Is Seidl's plan optimal for four electrons with a softened Coulomb repulsion?

On a continuous line, the unit cells from x = 0 to 9 have constant densities ρ = A 0.2, B 0.3, C 0.6, D 0.7, E 0.6, F 0.2, G 0.2, H 0.5, J 0.7. Pairs at distance d repel with w = 1/√(d² + 16). V is the least mean repulsion of any plan, a joint distribution of the 4 positions with density ρ.

Bounds on V are rounded outwards (lower ones down, upper ones up), and percentages come from the printed numbers. Numbers after “at least” are rounded down, and those after “within” up, as is the constant κ.

With ∫xρ = 19.3 and ∫x²ρ ≈ 118.733, the mean d² of a pair is at most (2/3)(118.733 − 372.49/4) ≈ 17.07, which would need a fixed centre of mass. As w is falling and convex in d², V ≥ 1.043.

The running totals of ρ are 0.2, 0.5, 1.1, 1.8, 2.4, 2.6, 2.8, 3.3, 4. Seidl's plan puts particles where they reach t, t + 1, t + 2 and t + 3, for t uniform in (0, 1), moving linearly through
t | positions | repulsion, at the unrounded positions
0 | 0, 2.83, 4.33, 7.4 | 1.090
0.1 | 0.5, 3, 4.5, 7.6 | 1.107
0.2 | 1, 3.14, 4.67, 7.8 | 1.125
0.3 | 1.33, 3.29, 4.83, 8 | 1.132
0.4 | 1.67, 3.43, 5, 8.14 | 1.143
0.5 | 2, 3.57, 5.5, 8.29 | 1.147
0.6 | 2.17, 3.71, 6, 8.43 | 1.141
0.8 | 2.5, 4, 7, 8.71 | 1.127
1 | 2.83, 4.33, 7.4, 9 | 1.128
Integrating over t gives V ≤ 1.129298. The plan would be optimal if w were convex in d, but w is concave below d ≈ 2.83. The tangent at d = 5.09 stays under w down to 0, and using it on that stretch makes w convex and gives V ≥ 1.097049. The two differ because neighbours come within 1.50.

A plan on cell centres becomes a continuous one, with the same distances, when all particles slide together across their cells. This one gives V ≤ 1.1262:
probability | cells | d | repulsion, rounded
0.2 | ADEJ | 3, 4, 8, 1, 5, 4 | 0.2000 + 0.1768 + 0.1118 + 0.2425 + 0.1562 + 0.1768 = 1.0641
0.1 | BDFJ | 2, 4, 7, 2, 5, 3 | 0.2236 + 0.1768 + 0.1240 + 0.2236 + 0.1562 + 0.2000 = 1.1042
0.2 | BEEJ | 3, 3, 7, 0, 4, 4 | 0.2000 + 0.2000 + 0.1240 + 0.2500 + 0.1768 + 0.1768 = 1.1276
0.1 | CCGH | 0, 4, 5, 4, 5, 1 | 0.2500 + 0.1768 + 0.1562 + 0.1768 + 0.1562 + 0.2425 = 1.1585
0.1 | CDFJ | 1, 3, 6, 2, 5, 3 | 0.2425 + 0.2000 + 0.1387 + 0.2236 + 0.1562 + 0.2000 = 1.1610
0.1 | CDGJ | 1, 4, 6, 3, 5, 2 | 0.2425 + 0.1768 + 0.1387 + 0.2000 + 0.1562 + 0.2236 = 1.1378
0.2 | CDHH | 1, 5, 5, 4, 4, 0 | 0.2425 + 0.1562 + 0.1562 + 0.1768 + 0.1768 + 0.2500 = 1.1585

For a lower bound, take any plan and round each coordinate up or down at random, independently and without bias, to a mesh of spacing h. That adds a variance of h²/6 on average, so if w″ ≤ κ the repulsion rises by at most κh²/6 for each pair, or κh² in all. Here w″ peaks at d² = 24, and κ = 0.00317 suffices. Whatever the plan, each cell's weight goes equally to its ends, giving node occupations m. So for any potential u on the nodes, the rounded plan costs at least the mesh bound, Σmu + min(repulsion − Σu), minimized over all their configurations. For h = 1, with an optimal u rounded:
x = 0, 1, 2, 3, 4, 5, 6, 7, 8, 9: m = 0.1, 0.25, 0.45, 0.65, 0.65, 0.4, 0.2, 0.35, 0.6, 0.35; u = 0, 0.0561, 0.1151, 0.1607, 0.1832, 0.1783, 0.1594, 0.1345, 0.0889, 0.0329
Rounded down, Σmu is 0.50448 and the minimum is 0.61356, with particles at 1, 4, 5 and 9.

Finer meshes, with upper bounds from sliding plans across cells of side h (the best of which stands for V in gap/V), give
h | nodes | mesh bound | κh², rounded up | V ≥ | V ≤ | gap/V | time
1 | 10 | 1.1180 | 0.0032 | 1.1148 | 1.1262 | 1.0% | 0.02 s
1/2 | 19 | 1.12056 | 0.00080 | 1.11976 | 1.12248 | 0.24% | 0.03 s
1/4 | 37 | 1.12113 | 0.00020 | 1.12093 | 1.12164 | 0.063% | 0.1 s
1/8 | 73 | 1.121307 | 0.000050 | 1.121257 | 1.121431 | 0.016% | 1 s
1/16 | 145 | 1.121349 | 0.000013 | 1.121336 | 1.121381 | 0.0040% | 8 s

In the finest mesh plan, particles can coincide, and the centre of mass has variance 0.10, against 0.44 in Seidl's. A particle's mean distance to its nearest neighbour, by its cell, is (uncertified)
cell | A | B | C | D | E | F | G | H | J
Seidl's plan | 2.49 | 1.86 | 1.52 | 1.55 | 1.52 | 1.93 | 2.06 | 2.53 | 2.31
mesh plan | 3.63 | 2.31 | 0.69 | 1.04 | 0.55 | 1.93 | 1.83 | 0.55 | 3.37

The best of these bounds are 1.121336 ≤ V ≤ 1.121381, so Seidl's plan is too high by at least 0.70%. Changing the range in w = 1/√(d² + s), and taking the better of the mesh h = 1/8 and the bounds from Seidl's plan:
s | V ≥ | V ≤ | Seidl's plan | which is
1 | 1.9272 | 1.9273 | 1.9273 | optimal, as the tangent at d = 1.28 leaves w unchanged at all its distances
6.25 | 1.4565 | 1.4570 | 1.4586 | too high by at least 0.10%
42.25 | 0.79677 | 0.79685 | 0.80169 | too high by at least 0.60%
144 | 0.47428 | 0.47431 | 0.47575 | too high by at least 0.30%